5 fermions (3 up, 2 down) with linear attraction and Coulomb repulsion in 3D

In the 3D continuum (ħ = 1), 5 fermions (3 up, 2 down) have H = Σ pᵢ²/2 + Σ (2/rᵢⱼ + rᵢⱼ), with 10 pairs. Bound the lowest energy E at zero total momentum.

Final and intermediate bounds are rounded outwards (lower ones down, upper ones up), with their coefficients rounded in the safe direction. Gaps come from the printed numbers.

1. Hall and Post's identity. At zero total momentum Σ pᵢ² = Σ (pᵢ − pⱼ)²/5, so H is 2/5 of a sum over pairs of h = −∇² + 5/r + 5r/2. Total spin at least 1/2 makes at least 3·5·3/8 + 3/8 = 6 of the 10 pairs triplets on average, and those are odd in r. Odd levels lie higher, so that least number is the worst case.

2. A Coulomb envelope. Positive powers of r are convex in 1/r, so they lie above their tangents, and −∇² − g/r ≥ −g²/(2ℓ + 2)² at angular momentum ℓ.
Touching at r = 1.58, h ≥ −∇² + 7.9 − 1.241/r ≥ 7.9 − 1.241²/4 ≥ 7.5149 for even pairs.
Touching at r = 1.9, h ≥ −∇² + 9.5 − 4.025/r ≥ 9.5 − 4.025²/16 ≥ 8.4874 for odd pairs.
So E ≥ 1.6·7.5149 + 2.4·8.4874 ≥ 32.393.

3. Local energies. If φu > 0 and Q = r(h − ε)(φu)/φ ≥ 0, then h ≥ ε at that angular momentum, by Barta's inequality. The polynomial u is the series solution of Q = 0, cut off and rounded down.
Even pairs are lowest at ℓ = 0.
ε = 7.7, φ = exp(−r): Q = −ru″ − (2 − 2r)u′ + (7 − 8.7r + 2.5r²)u.
Then u = 1 + 3.5r gives Q ≥ 22.8r − 28.0r² + 8.75r³ ≥ 0, as 28.0² ≤ 4·22.8·8.75.
ε = 8.0, φ = exp(−2r): Q = −ru″ − (2 − 4r)u′ + (9 − 12r + 2.5r²)u.
Then u = 1 + 4.5r + 7.7r² + 6.6r³ gives Q ≥ 0.3r + 0.2r² + 57.4r³ − 60.0r⁴ + 16.5r⁵ ≥ 0, as 60.0² ≤ 4·57.4·16.5.
ε = 8.23, φ = exp(−2.3r): Q = −ru″ − (2 − 4.6r)u′ + (9.6 − 13.52r + 2.5r²)u.
Then u = 1 + 4.8r + 9.10r² + 9.05r³ + 5.03r⁴ gives Q ≥ 0.04r + 0.084r² + 0.138r³ + 41.23r⁴ − 45.39r⁵ + 12.57r⁶ ≥ 0, as 45.39² ≤ 4·41.23·12.57.
Odd pairs are lowest at ℓ = 1.
ε = 8.5, φ = r·exp(−1.2r): Q = −ru″ − (4 − 2.4r)u′ + (9.8 − 9.94r + 2.5r²)u.
Then u = 1 + 2.4r gives Q ≥ 0.2 + 19.3r − 21.4r² + 6r³ ≥ 0, as 21.4² ≤ 4·19.3·6.
ε = 8.8, φ = r·exp(−1.8r): Q = −ru″ − (4 − 3.6r)u′ + (12.2 − 12.04r + 2.5r²)u.
Then u = 1 + 3.05r + 3.61r² gives Q ≥ 0.05r + 35.81r² − 35.84r³ + 9.025r⁴ ≥ 0, as 35.84² ≤ 4·35.81·9.025.
ε = 8.93, φ = r·exp(−2.2r): Q = −ru″ − (4 − 4.4r)u′ + (13.8 − 13.77r + 2.5r²)u.
Then u = 1 + 3.45r + 4.90r² + 3.65r³ gives Q ≥ 0.02r + 0.0335r² + 39.70r³ − 38.02r⁴ + 9.125r⁵ ≥ 0, as 38.02² ≤ 4·39.70·9.125.
The first polynomials give E ≥ 1.6·7.7 + 2.4·8.5 = 32.72, and the last E ≥ 1.6·8.23 + 2.4·8.93 = 34.6.

4. A trial state. Fill the unit oscillator's orbitals, labelled by Cartesian quanta: (0,0,0) (1,0,0) (0,1,0) for spin up; (0,0,0) (1,0,0) for spin down. The pair distribution follows from the form factors ⟨a|e^(ik·r)|b⟩, quoted without e^(−x/2), where x = k²/2. Each mode contributes the Laguerre polynomial Lₙ(y) on the diagonal, and the squared modulus (m!/n!)y^(n−m)[Lₘ^(n−m)(y)]² between m < n quanta, with y half the square of that component of k. The squared form factors between different orbitals average to x/3 for (0,0,0)(1,0,0), (0,0,0)(0,1,0); x²/15 for (1,0,0)(0,1,0).
Averaged over directions, the square of the diagonal form factors' sum is 25 − 10x + 19x²/15.
Exchange removes the sum of all squared moduli, 3 + 8x²/15 (spin up) and 2 + x²/5 (spin down).
Halving the rest, Σ⟨e^(ik·rᵢⱼ)⟩ = (10 − 5x + 4x²/15)e^(−x). By Fourier transformation, xʲe^(−x) adds to ⟨rˢ⟩ the Gaussian's value times (−s/2)(1 − s/2)…(j − 1 − s/2).
In Σ⟨1/rᵢⱼ⟩ the powers of x count as 1, 1/2, 3/4 times √(2/π), which gives (10 − 5/2 + 0.2)·√(2/π) ≤ 6.1438.
In Σ⟨rᵢⱼ⟩ the powers of x count as 1, −1/2, −1/4 times 2√(2/π), which gives (10 + 5/2 − 1/15)·2√(2/π) ≤ 19.841.
No particle can lose a quantum, so the centre of mass is in its ground state, and the relative motion has the oscillator energy 3 + 6 = 9, half of it kinetic.

5. The upper bound. Stretching that state by t gives ⟨H⟩ ≤ 9/(2t²) + 12.288/t + 19.841t. At t = 1.03, E ≤ 36.609.

Result: 34.6 ≤ E ≤ 36.609. Relative to the trial state's kinetic energy, (9/2)/1.03² ≈ 4.24, the gaps are 99.4% (Coulomb envelope), 91.7% (first polynomial) and 47.4% (last polynomial). The pair's numerical solution, which guided each ε, would give 35.604 (uncertified).

Second case. 5 fermions (3 up, 2 down) have H = Σ pᵢ²/2 + Σ (4/rᵢⱼ + rᵢⱼ), with 10 pairs.

1. Hall and Post's identity. At zero total momentum Σ pᵢ² = Σ (pᵢ − pⱼ)²/5, so H is 2/5 of a sum over pairs of h = −∇² + 10/r + 5r/2. Total spin at least 1/2 makes at least 3·5·3/8 + 3/8 = 6 of the 10 pairs triplets on average, and those are odd in r.

2. A Coulomb envelope.
Touching at r = 2.1, h ≥ −∇² + 10.5 − 1.025/r ≥ 10.5 − 1.025²/4 ≥ 10.2373 for even pairs.
Touching at r = 2.32, h ≥ −∇² + 11.6 − 3.456/r ≥ 11.6 − 3.456²/16 ≥ 10.8535 for odd pairs.
So E ≥ 1.6·10.2373 + 2.4·10.8535 ≥ 42.428.

3. Local energies.
Even pairs are lowest at ℓ = 0.
ε = 10.4, φ = exp(−r): Q = −ru″ − (2 − 2r)u′ + (12 − 11.4r + 2.5r²)u.
Then u = 1 + 6r gives Q ≥ 72.6r − 65.9r² + 15r³ ≥ 0, as 65.9² ≤ 4·72.6·15.
ε = 10.7, φ = exp(−1.6r): Q = −ru″ − (2 − 3.2r)u′ + (13.2 − 13.26r + 2.5r²)u.
Then u = 1 + 6.6r + 15.8r² + 18.7r³ gives Q ≥ 0.18r + 0.264r² + 233.3r³ − 208.5r⁴ + 46.75r⁵ ≥ 0, as 208.5² ≤ 4·233.3·46.75.
ε = 10.97, φ = exp(−2.6r): Q = −ru″ − (2 − 5.2r)u′ + (15.2 − 17.73r + 2.5r²)u.
Then u = 1 + 7.6r + 22.88r² + 37.79r³ + 38.86r⁴ + 26.20r⁵ + 11.54r⁶ gives Q ≥ 0.03r + 0.0696r³ + 0.1433r⁴ + 0.2472r⁵ + 168.08r⁶ − 139.11r⁷ + 28.85r⁸ ≥ 0, as 139.11² ≤ 4·168.08·28.85.
Odd pairs are lowest at ℓ = 1.
ε = 10.9, φ = r·exp(−r): Q = −ru″ − (4 − 2r)u′ + (14 − 11.9r + 2.5r²)u.
Then u = 1 + 3.5r gives Q ≥ 44.1r − 39.2r² + 8.75r³ ≥ 0, as 39.2² ≤ 4·44.1·8.75.
ε = 11.2, φ = r·exp(−2r): Q = −ru″ − (4 − 4r)u′ + (18 − 15.2r + 2.5r²)u.
Then u = 1 + 4.5r + 8.38r² + 8.44r³ gives Q ≥ 0.06r² + 137.0r³ − 107.4r⁴ + 21.1r⁵ ≥ 0, as 107.4² ≤ 4·137.0·21.1.
ε = 11.42, φ = r·exp(−2.7r): Q = −ru″ − (4 − 5.4r)u′ + (20.8 − 18.71r + 2.5r²)u.
Then u = 1 + 5.2r + 11.7r² + 15.2r³ + 12.7r⁴ + 7.08r⁵ + 2.57r⁶ gives Q ≥ 0.53r + 1.328r² + 0.893r³ + 0.138r⁴ + 0.027r⁵ + 36.00r⁶ − 30.39r⁷ + 6.425r⁸ ≥ 0, as 30.39² ≤ 4·36.00·6.425.
The first polynomials give E ≥ 1.6·10.4 + 2.4·10.9 = 42.8, and the last E ≥ 1.6·10.97 + 2.4·11.42 = 44.96.

4. A trial state. As in the last case.

5. The upper bound. Stretching that state by t gives ⟨H⟩ ≤ 9/(2t²) + 24.576/t + 19.841t. At t = 1.26, E ≤ 47.339.

Result: 44.96 ≤ E ≤ 47.339. Relative to the trial state's kinetic energy, (9/2)/1.26² ≈ 2.83, the gaps are 174% (Coulomb envelope), 160% (first polynomial) and 84.1% (last polynomial). The pair's numerical solution would give 45.624 (uncertified).